Density-matrix bounds for NCN⁺ as N1–C–N2 bends, (5e, 6o)

The model geometry is linear, with these bond lengths in Å: each C–N 1.23. From there the angle N1–C–N2 is set to θ = 90°, 105°, 120°, 135°, 150°, 165° and 180°. At each point H is the Coulomb Hamiltonian of 5 electrons in the 6 natural orbitals of a ²A₂ CASSCF/cc-pVDZ solution, with 7 inner orbitals (4 a₁, 3 b₂) kept full. This finite model is defined by its integrals in double precision, and its lower bounds say nothing about the continuum.

Orbitals at 165° (C2v labels; main atomic weights):
1 (b₁): π(C–N); N 2p 53%, C 2p 45%
2 (a₁): in-plane π(C–N); N 2p 52%, C 2p 46%
3 (a₂): nonbonding π; N 2p 99%
4 (b₂): nonbonding; N 2p 98%
5 (b₁): π*(C–N); C 2p 54%, N 2p 45%
6 (a₁): in-plane π*(C–N); C 2p 50%, N 2p 47%

E(θ) is H's lowest doublet eigenvalue, in millihartree (mEh) from −146.205 hartree. The correlation energy will mean its depth below Φ, the high-spin determinant of these orbitals with most weight in that state. How do the lower bounds hold up along this path, and what do they prove about its shape?

Energy bounds are rounded outwards (lower ones down, upper ones up). The gaps and percentages that follow come from the printed numbers.

⟨H⟩ is linear in the one- and two-electron density matrices (the moments), so its minimum under conditions that every state obeys is a lower bound, here certified in interval arithmetic. The minimizing moments are called the optimum. With annihilators a, occupations n = a†a and their total N, ⟨B†B⟩ ≥ 0 for any linear combination B of monomials aa (D), a†a† (Q) or a†a (G). For aaa (T1) or a†aa (T2), the three-electron terms cancel in ⟨B†B + BB†⟩ ≥ 0. With S_z = S = 1/2, the sum rules are ⟨X(N↑ − 3)⟩ = ⟨X(N↓ − 2)⟩ = ⟨XS₊⟩ = 0 for X = 1 or a†a.

Full CI gives the trial state Ψ (²A₂), which is numerically exact, so the gaps below are the lower bounds' own slack.
θ | natural occupations | weight of Φ | correlation energy | E ≤
90° | 1.92 1.87 1.00 0.09 0.07 0.04 | 0.88 | 126 | −87.176
105° | 1.91 1.88 1.01 0.07 0.06 0.06 | 0.88 | 130 | −113.33
120° | 1.91 1.87 1.02 0.09 0.07 0.04 | 0.87 | 136 | −128.76
135° | 1.90 1.85 1.02 0.12 0.07 0.03 | 0.86 | 142 | −139.34
150° | 1.90 1.84 1.02 0.14 0.07 0.03 | 0.86 | 148 | −146.52
165° | 1.90 1.82 1.02 0.15 0.07 0.03 | 0.85 | 151 | −150.69
180° | 1.90 1.82 1.03 0.16 0.07 0.03 | 0.85 | 152 | −152.05

Lower bounds, with each gap as a share of the correlation energy:
θ | DQ | DQG | DQG+T1 | DQG+T1+T2
90° | −470 (304%) | −106.93 (16%) | −96.98 (7.8%) | −88.884 (1.4%)
105° | −530 (321%) | −133.4 (15%) | −123.42 (7.8%) | −115.41 (1.6%)
120° | −579 (331%) | −149.9 (16%) | −139.53 (7.9%) | −131.17 (1.8%)
135° | −615 (335%) | −162.3 (16%) | −150.78 (8.1%) | −142.06 (1.9%)
150° | −640 (333%) | −171.5 (17%) | −158.61 (8.2%) | −149.61 (2.1%)
165° | −654 (333%) | −177.0 (17%) | −163.29 (8.3%) | −154.06 (2.2%)
180° | −658 (333%) | −178.9 (18%) | −164.85 (8.4%) | −155.53 (2.3%)
mean seconds | 0.1 | 0.2 | 0.4 | 1.8

Next is the DQG optimum, uncertified. An eigenvalue is the least value of a condition's mean square over B with coefficients of norm 1 (– if above −10⁻⁵). At 135°, 150°, 165° and 180° another doublet is so close that the optimum may resemble a mixture of states.
θ | DQG gap | largest difference from Ψ's occupations | T1 eigenvalue | T2 eigenvalue | gap closed by T1
90° | 19.754 | 0.072 | −0.028 | −0.034 | 50%
105° | 20.07 | 0.056 | −0.023 | −0.031 | 50%
120° | 21.14 | 0.10 | −0.021 | −0.028 | 49%
135° | 22.96 | 0.22 | −0.027 | −0.031 | 50%
150° | 24.98 | 0.29 | −0.032 | −0.036 | 52%
165° | 26.31 | 0.33 | −0.034 | −0.040 | 52%
180° | 26.85 | 0.35 | −0.034 | −0.040 | 52%

At 90°, Ψ has the leading weights |221000⟩ 0.879, |201200⟩ 0.030, |121010⟩ 0.028 (digits are occupations of that point's natural orbitals, in order). The DQG optimum violates T1, for example on orbitals 2 [in-plane π(C–N)], 4 [in-plane π*(C–N)] and 6 [nonbonding]. Take B₁ = a₆↑a₄↓a₄↑ and B₂ = a₆↑a₂↓a₂↑ (braces are anticommutators).
rounded mean of | Ψ | DQG
{B₁†, B₁} = n₄↑n₄↓n₆↑ + (1−n₄↑)(1−n₄↓)(1−n₆↑) = 1 − n₄↑ − n₄↓ − n₆↑ + n₄↑n₄↓ + n₄↑n₆↑ + n₄↓n₆↑ | 0.925 | 0.883
{B₂†, B₂} = n₂↑n₂↓n₆↑ + (1−n₂↑)(1−n₂↓)(1−n₆↑) | 0.035 | 0.024
{B₁†, B₂} = [n₆↑ + (1−n₆↑)]a†₄↑a†₄↓a₂↓a₂↑ = a†₄↑a†₄↓a₂↓a₂↑ | −0.171 | −0.191
In the last column the cross term's size exceeds the Cauchy–Schwarz limit √(0.883×0.024) = 0.146. For B = B₁ + 4B₂, ⟨B†B + BB†⟩ = 0.883 + 16×0.024 − 8×0.191 = −0.261, against 0.117 in Ψ. Alone, this 2×2 block, the better of two tried, gives E ≥ −106.41, closing 2.6% of the gap.

At 165°, Ψ has the leading weights |221000⟩ 0.852, |201200⟩ 0.044, |112100⟩ 0.031. The DQG optimum violates T1, for example on orbitals 1 [π(C–N)], 3 [nonbonding π] and 5 [π*(C–N)]. For B = a₅↑a₃↑a₁↑, {B†, B} = n₁↑n₃↑n₅↑ + (1−n₁↑)(1−n₃↑)(1−n₅↑) = 1 − n₁↑ − n₃↑ − n₅↑ + n₁↑n₃↑ + n₁↑n₅↑ + n₃↑n₅↑ has the rounded mean 0.000 in Ψ, but −0.033 in that optimum. Alone, this inequality gives E ≥ −174.2, closing 11% of the gap.

That optimum also violates T2, for example on orbitals 2 [in-plane π(C–N)], 4 [nonbonding] and 6 [in-plane π*(C–N)]. Take B₁ = a†₂↓a₆↑a₄↑ and B₂ = a†₄↓a₆↑a₂↑.
rounded mean of | Ψ | DQG
{B₁†, B₁} = (1−n₂↓)n₄↑n₆↑ + n₂↓(1−n₄↑)(1−n₆↑) = n₂↓ − n₂↓n₄↑ − n₂↓n₆↑ + n₄↑n₆↑ | 0.885 | 0.590
{B₂†, B₂} = n₂↑(1−n₄↓)n₆↑ + (1−n₂↑)n₄↓(1−n₆↑) | 0.053 | 0.020
{B₁†, B₂} = −[n₆↑ + (1−n₆↑)]a†₄↑a†₄↓a₂↓a₂↑ = −a†₄↑a†₄↓a₂↓a₂↑ | 0.207 | 0.155
In the last column the cross term's size exceeds the Cauchy–Schwarz limit √(0.590×0.020) = 0.109. For B = B₁ − 3B₂, ⟨B†B + BB†⟩ = 0.590 + 9×0.020 − 6×0.155 = −0.160, against 0.120 in Ψ. Alone, this 2×2 block gives E ≥ −176.2, closing 3.0% of the gap.

At 180°, where the DQG gap is largest in mEh, Ψ has the leading weights |221000⟩ 0.850, |201200⟩ 0.046, |112100⟩ 0.031. The DQG optimum violates T1, for example on orbitals 1 [π(C–N)], 3 [nonbonding π] and 5 [π*(C–N)]. For B = a₅↑a₃↑a₁↑, {B†, B} = n₁↑n₃↑n₅↑ + (1−n₁↑)(1−n₃↑)(1−n₅↑) = 1 − n₁↑ − n₃↑ − n₅↑ + n₁↑n₃↑ + n₁↑n₅↑ + n₃↑n₅↑ has the rounded mean 0.000 in Ψ, but −0.033 in that optimum. Alone, this inequality gives E ≥ −175.9, closing 11% of the gap.

That optimum also violates T2, for example on orbitals 2 [π(C–N)], 4 [nonbonding π] and 6 [π*(C–N)]. Take B₁ = a†₂↓a₆↑a₄↑ and B₂ = a†₄↓a₆↑a₂↑.
rounded mean of | Ψ | DQG
{B₁†, B₁} = (1−n₂↓)n₄↑n₆↑ + n₂↓(1−n₄↑)(1−n₆↑) = n₂↓ − n₂↓n₄↑ − n₂↓n₆↑ + n₄↑n₆↑ | 0.883 | 0.570
{B₂†, B₂} = n₂↑(1−n₄↓)n₆↑ + (1−n₂↑)n₄↓(1−n₆↑) | 0.055 | 0.020
{B₁†, B₂} = −[n₆↑ + (1−n₆↑)]a†₄↑a†₄↓a₂↓a₂↑ = −a†₄↑a†₄↓a₂↓a₂↑ | 0.211 | 0.153
In the last column the cross term's size exceeds the Cauchy–Schwarz limit √(0.570×0.020) = 0.107. For B = B₁ − 3B₂, ⟨B†B + BB†⟩ = 0.570 + 9×0.020 − 6×0.153 = −0.168, against 0.112 in Ψ. Alone, this 2×2 block gives E ≥ −178.0, closing 3.4% of the gap.

One point's lower bound and another's upper bound enclose E(90°) − E(180°), which the trial energies put at 64.874.
conditions | at least | at most | width over that
DQG | −106.93 − (−152.05) = 45.12 | −87.176 − (−178.9) = 91.724 | 72%
DQG+T1 | −96.98 − (−152.05) = 55.07 | −87.176 − (−164.85) = 77.674 | 35%
DQG+T1+T2 | −88.884 − (−152.05) = 63.166 | −87.176 − (−155.53) = 68.354 | 8.0%
Even the last rung cannot show that 180° is lower than 165°.